A lower bound worked in full for the diacetylene radical cation (HCCCCH⁺) with C1–H1 at 1.8 Å, (3e, 3o)

The model geometry is linear, with these bond lengths in Å: C1–C2, C3–C4 1.24; C2–C3 1.33; C1–H1, C4–H2 1.08. From there C1–H1 is set to 1.8 Å, the pieces moving rigidly. H is the Coulomb Hamiltonian of 3 electrons in the 3 natural orbitals of a ²B₁ CASSCF/cc-pVDZ solution, with 11 inner orbitals (8 a₁, 1 b₁, 2 b₂) kept full.

Orbitals (C2v labels; main atomic weights):
1 (a₁): σ(C1–H1); C1 2p 39%, H1 1s 33%
2 (b₁): π(C1–C2); C1 2p 53%, C2 2p 24%
3 (a₁): σ*(C1–H1); H1 1s 64%, C1 2s 17%

With E_pq = Σ_σ a†_pσ a_qσ, and leaving out the constant energy of the nuclei and inner orbitals, H = Σ h_pq E_pq + ½ Σ (pq|rs)(E_pq E_rs − δ_qr E_ps). The integrals below, rounded to whole millihartrees (mEh), define this finite model, whose lower bounds say nothing about the continuum. Those not related to them by permutation symmetry are zero.
h₁₁ = −1646, h₂₂ = −1301, h₃₃ = −1280, h₁₃ = −172
(11|11) = 545, (22|22) = 402, (33|33) = 570, (11|22) = 331, (11|33) = 528, (22|33) = 302
(12|12) = 19, (13|13) = 172, (23|23) = 14
(11|13) = 57, (12|23) = 15, (13|22) = 101, (13|33) = −12

Enclose its lowest doublet energy E by a trial state and a certificate short enough to check.

Energy bounds are rounded outwards (lower ones down, upper ones up), and floors on eigenvalues and the certificate's constant are rounded down. Gaps come from the printed energies.

The determinant Φ with occupations |210⟩ has E₀ = 2h₁₁ + h₂₂ + (11|11) + 2(11|22) − (12|12) = −3405. These orthogonal functions have its spin:
E₃₁²Φ/2, with coupling to Φ (13|13) = 172, lies −2h₁₁ + 2h₃₃ − (11|11) + (33|33) − 2(11|22) + 2(22|33) + (12|12) − (23|23) = 704 above it
E₂₁E₃₂Φ, with squared norm 2 and coupling to Φ −h₁₃ − (11|13) + 2(12|23) − (13|22) = 44
On Φ and these, H − E₀ has the lower triangle [0; 172, 704; 44, 68, 530]. The coefficients 1, −0.23, −0.05 give E ≤ −3405 − 43.3894/1.0579 ≤ −3446.01. Full CI, which is numerically exact, gives E ≤ −3446.932, so the correlation energy E₀ − E is 41.932 mEh.

On 3 electrons, H is a sum over pairs of K = (h + h′)/2 + v, where h and h′ act on the pair's two electrons and v is their repulsion. A doublet has on average 1.5 singlet and 1.5 triplet pairs. Each costs at least K's lowest eigenvalue for its spin (the D condition). The normalized pair 11 has 2×(−1646)/2 + 545 = −1101.0, and 12 has (−1646 − 1301)/2 + 331 ± 19. Here are K's blocks, as rounded lower triangles, each with a floor on its eigenvalues that was proved by exact elimination.
Singlet 11, 13, 22, 33: [−1101.0; −41.0, −763.0; 19.0, 21.2, −899.0; 172.0, −138.6, 14.0, −710.0] ≥ −1166.8
Singlet 12, 23: [−1123.5; 30.0, −974.5] ≥ −1129.4
Triplet 12: −1161.5
Triplet 13: −1107.0
Triplet 23: −1002.5
So E ≥ −1.5×1166.8 − 1.5×1161.5 ≥ −3492.5, a gap of 109% of the correlation energy.

Holes give the Q condition. The full shell has the Fock elements F₁₁ = −1646 + 545 + 2×331 − 19 + 2×528 − 172 = 426, F₂₂ = −1301 + 402 + 2×331 − 19 + 2×302 − 14 = 334, F₃₃ = −1280 + 570 + 2×528 − 172 + 2×302 − 14 = 764 and F₁₃ = 60, and the energy tr(h + F) = −2703. Its 3 holes have −F for h and the same repulsion, and form 1.5 singlet and 1.5 triplet pairs.
Singlet 11, 13, 22, 33: [119.0; 38.2, 105.0; 19.0, 21.2, 68.0; 172.0, −59.4, 14.0, −194.0] ≥ −282.9
Singlet 12, 23: [−30.0; 86.0, −233.0] ≥ −264.6
Triplet 12, 23: [−68.0; −56.0, −261.0] ≥ −276.1
Triplet 13: −239.0
So E ≥ −2703 − 1.5×282.9 − 1.5×276.1 = −3541.5, a gap of 226%.

Subtracting squares first does better. Let γ_pq = ⟨E_pq⟩ and Γ_pq,rs = Σ_στ ⟨a†_pσ a†_qτ a_sτ a_rσ⟩ = Γ_qp,sr = Γ_rs,pq in a real state, so that ⟨H⟩ = Σ h_pq γ_pq + ½ Σ (pr|qs) Γ_pq,rs. ‖B‖² is ⟨B†B⟩ summed over any spin components, P†_pq = a†_p↑a†_q↓ + a†_q↑a†_p↓ (one term if p = q), and σ_pq = a†_p σ a_q with Pauli's matrices.
s₁ = ‖σ₁₃ − 0.23σ₃₁ − 0.09σ₂₂ + 0.05σ₁₁‖² = 0.1662γ₁₁ + 0.0243γ₂₂ + 3γ₃₃ + 0.3γ₁₃ − 0.0075Γ₁₁,₁₁ + 0.009Γ₁₂,₁₂ + 0.018Γ₁₂,₂₁ − 2.1058Γ₁₃,₁₃ − 1.0529Γ₁₃,₃₁ − 0.0243Γ₂₂,₂₂ − 0.231Γ₁₁,₁₃ + 1.38Γ₁₁,₃₃ + 0.2772Γ₁₂,₂₃ + 0.1386Γ₁₂,₃₂
s₂ = ‖P†₂₂ + 0.89P†₁₁ + 0.21P†₃₃‖² = 1.8362 − 0.7921γ₁₁ − γ₂₂ − 0.0441γ₃₃ + 0.39605Γ₁₁,₁₁ + 0.5Γ₂₂,₂₂ + 0.02205Γ₃₃,₃₃ + 0.89Γ₁₁,₂₂ + 0.1869Γ₁₁,₃₃ + 0.21Γ₂₂,₃₃
s₃ = ‖σ₁₁ − 0.09σ₂₂ − 0.06σ₁₃ + 0.02σ₃₁‖² = 3.0012γ₁₁ + 0.0243γ₂₂ + 0.0108γ₃₃ − 0.36γ₁₃ − 3Γ₁₁,₁₁ + 0.18Γ₁₂,₁₂ + 0.36Γ₁₂,₂₁ − 0.008Γ₁₃,₁₃ − 0.004Γ₁₃,₃₁ − 0.0243Γ₂₂,₂₂ + 0.24Γ₁₁,₁₃ + 0.0072Γ₁₁,₃₃ − 0.0144Γ₁₂,₂₃ − 0.0072Γ₁₂,₃₂

In ⟨H⟩ − 102.8s₁ − 17.6s₂ − 0.5s₃, these coefficients change:
constant: −1.8362×17.6 ≥ −32.32
γ₁₁: −1646 − 0.1662×102.8 + 0.7921×17.6 − 3.0012×0.5 ≈ −1650.65
γ₂₂: −1301 − 0.0243×102.8 + 17.6 − 0.0243×0.5 ≈ −1285.91
γ₃₃: −1280 − 3×102.8 + 0.0441×17.6 − 0.0108×0.5 ≈ −1587.63
γ₁₃: −344 − 0.3×102.8 + 0.36×0.5 = −374.66
Γ₁₁,₁₁: 272.5 + 0.0075×102.8 − 0.39605×17.6 + 3×0.5 ≈ 267.8
Γ₁₂,₁₂: 331 − 0.009×102.8 − 0.18×0.5 ≈ 329.98
Γ₁₂,₂₁: 19 − 0.018×102.8 − 0.36×0.5 ≈ 16.97
Γ₁₃,₁₃: 528 + 2.1058×102.8 + 0.008×0.5 ≈ 744.48
Γ₁₃,₃₁: 172 + 1.0529×102.8 + 0.004×0.5 ≈ 280.24
Γ₂₂,₂₂: 201 + 0.0243×102.8 − 0.5×17.6 + 0.0243×0.5 ≈ 194.71
Γ₃₃,₃₃: 285 − 0.02205×17.6 ≈ 284.61
Γ₁₁,₁₃: 114 + 0.231×102.8 − 0.24×0.5 ≈ 137.63
Γ₁₁,₂₂: 19 − 0.89×17.6 ≈ 3.34
Γ₁₁,₃₃: 172 − 1.38×102.8 − 0.1869×17.6 − 0.0072×0.5 ≈ 26.84
Γ₁₂,₂₃: 30 − 0.2772×102.8 + 0.0144×0.5 ≈ 1.51
Γ₁₂,₃₂: 202 − 0.1386×102.8 + 0.0072×0.5 ≈ 187.76
Γ₂₂,₃₃: 14 − 0.21×17.6 ≈ 10.3
Sharing each, unrounded, among its equal moments gives new integrals, and a new K.
Singlet 11, 13, 22, 33: [−1115.04; −35.15, −594.42; 3.34, 21.21, −896.49; 26.84, −149.43, 10.30, −1018.41] ≥ −1122.04
Singlet 12, 23: [−1121.32; 0.97, −1120.77] ≥ −1122.06
Triplet 12, 23: [−1155.26; 0.54, −1148.77] ≥ −1155.31
Triplet 13: at least −1154.90
So E ≥ −32.32 − 1.5×1122.06 − 1.5×1155.31 ≥ −3448.38, a gap of 3.5%, and with the short trial state −3448.38 ≤ E ≤ −3446.01.

What each square buys, with the weights optimized afresh each time:
square | E ≥ with those up to it | E ≥ with all but it
s₁ | −3454.7 | −3476.3
s₂ | −3448.4 | −3454.7
s₃ | −3448.4 | −3448.4

A semidefinite program over all squares of aa, a†a† and a†a (DQG) certifies −3447.466 (a gap of 1.3%, in 0.02 s). Adding T1 and T2′, the sums of two squares of cubic operators whose three-electron terms cancel, gives −3446.933 (exact but for rounding).